From density inequalities to an energy bound: U³⁷⁺

The uranium ion U³⁷⁺ has 55 electrons and a fixed nucleus, with H = Σᵢ(−½∇ᵢ² − 92/rᵢ) + W (continuum, nonrelativistic, atomic units), where W sums 1/rᵢⱼ over 1485 pairs. A state with density ρ has kinetic energy T ≥ K∫ρ^(5/3) with K = 2.235 (Lieb–Thirring, with Frank, Hundertmark, Jex and Nam's constant), and ⟨W⟩ ≥ D(ρ) − C∫ρ^(4/3) with C = 1.68 (Lieb–Oxford), where D is the Hartree energy. Use them to bound U³⁷⁺'s lowest energy E.

Bounds are rounded outwards (lower ones down, upper ones up). Gaps and percentages come from the printed numbers.

The Hartree–Fock determinant [Kr] 4d¹⁰ 4f⁹ ⁶H° gives E ≤ −24938. It has T = 24939 against K∫ρ^(5/3) = 18500, and a repulsion 381 below its Hartree energy against the allowance C∫ρ^(4/3) = 830 (ρ spherically averaged). So Lieb–Thirring gives away 6439, or 26% of T, and Lieb–Oxford 449.

Without W, Lieb–Thirring gives E ≥ −1.471 × 92² × 55^(1/3) ≥ −47349, where the exact shells give −92²(2/2 + 8/8 + 18/18 + 27/32) ≥ −32534. To keep W, use D(ρ) ≥ ∫Vρ − D(σ), which drops D(ρ − σ) ≥ 0. Here σ is a sum of Gaussians of charges q and radii a, with the potential V = Σq erf(r/a)/r. Then E ≥ 55μ − D(σ) + ∫min[Kρ^(5/3) − Cρ^(4/3) − (92/r − V + μ)ρ], minimized over ρ at each point. With (q, a) = (0.79, 0.005), (4.7, 0.024), (16.3, 0.075), (33.3, 0.21) and μ = −71, E ≥ −38009. That is still 5475 below the bare shells.

Instead, apply Lieb–Thirring only to a share ε of T, just to tame the concave term, and keep the rest exact. As f(ρ) = εKρ^(5/3) − Cρ^(4/3) ≥ −C²ρ/(4εK), that costs about εT + 55C²/(4εK) = 24939ε + 17.4/ε, which suggests ε ≈ 0.026. The full bound is best at ε = 0.026, which leaves 55 electrons in h = −0.487∇² − 92/r + V − C²/(0.104K), a shift of about 12.1. Then (q, a) = (1.2, 0.0093), (5.1, 0.036), (14.8, 0.098), (33.8, 0.27) gives D(σ) ≤ 6983.45 (the unrounded sum of self-energies near 61.8, 288, 892, 1688 and cross terms near 186, 204, 169, 816, 714, 1965) and, per electron, the lower bounds 1s² −3816.04, 2s² −705.74, 2p⁶ −683.48, 3s² −219.56, 3p⁶ −209.02, 3d¹⁰ −189.57, 4s² −94.92, 4p⁶ −90.11, 4d¹⁰ −81.29, 4f⁹ −69.39, so E ≥ −18901.29 − 6983.45 ≥ −25885.

A better line under f is a tangent to its convex envelope g, taken at the local value of σ: f(ρ) ≥ g(σ) + g′(σ)(ρ − σ). For ε = 0.036, g = f above ρ = (C/(2εK))³ = 1138, where the determinant has about 14 electrons. Now h = −0.482∇² − 92/r + V + g′(σ), with (q, a) = (0.16, 0.0048), (1.2, 0.011), (5.1, 0.038), (14.8, 0.099), (33.7, 0.27). The tables give its terms at a few radii (adding V's parts as rounded), and then its filled levels beside the unscreened ones.

r | σ | V | g′(σ)
0.01 | 92800 | 16 + 96 + 148 + 168 + 141 = 569 | 173
0.02 | 21500 | 8 + 59 + 139 + 166 + 141 = 513 | 41.4
0.05 | 5370 | 3 + 24 + 96 + 155 + 139 = 417 | 1.90
0.1 | 1270 | 2 + 12 + 51 + 125 + 135 = 325 | −8.53
0.2 | 224 | 0.8 + 6.0 + 25.5 + 73.7 + 118.8 = 224.8 | −8.77
0.5 | 9.96 | 0.3 + 2.4 + 10.2 + 29.6 + 66.8 = 109.3 | −8.77
1 | under 0.001 | 0.2 + 1.2 + 5.1 + 14.8 + 33.7 = 55.0 | −8.77

subshell | electrons | −92²/(1.928n²) | determinant's orbital energy | level ≥
1s | 2 | −4390 | −3765 | −3713.24
2s | 2 | −1098 | −699 | −694.43
2p | 6 | −1098 | −677 | −675.36
3s | 2 | −488 | −214 | −215.56
3p | 6 | −488 | −203 | −206.06
3d | 10 | −488 | −184 | −188.14
4s | 2 | −274 | −86.9 | −91.61
4p | 6 | −274 | −81.9 | −87.10
4d | 10 | −274 | −72.7 | −78.62
4f | 9 | −274 | −60.8 | −66.84

With D(σ) ≤ 6995.78 (the unrounded sum of self-energies near 2.13, 52.2, 273, 883, 1678 and cross terms near 18.1, 24.0, 27.0, 22.5, 175, 201, 169, 803, 711, 1957) and ∫[σg′(σ) − g(σ)] ≤ 224.69, E ≥ −18509.96 − 6995.78 − 224.69 ≥ −25731. Other shares, with σ refitted, give:

ε | constant shift: E ≥ | tangent: E ≥ | gain
0.009 | −26714 | −26710 | 4
0.02 | −25931 | −25871 | 60
0.07 | −26658 | −25877 | 781
0.1 | −27464 | −26076 | 1388

Evaluating each step in the determinant splits the gap (uncertified):

step | constant, ε = 0.026 | tangent, ε = 0.036
Lieb–Oxford | 449 | 449
Lieb–Thirring on εT | 167 | 232
replacing f by a line | 319 | 103
D(ρ − σ) | 1 | 1
the rest (orbital relaxation, mesh and rounding) | 11 | 8

The pointwise, constant and tangent bounds miss the determinant by 52%, 3.8% and 3.2% of its energy. In the last, Lieb–Oxford causes 57% of the gap. The bound −25731 closes 90% of the bare shells' gap. Onsager's smearing, which needs no share of T, gives the best bound, E ≥ −25301. The pointwise, constant and tangent bounds took 0.4, 0.9 and 7 seconds, but the constant one started from the σ of Onsager's bound, which took 5.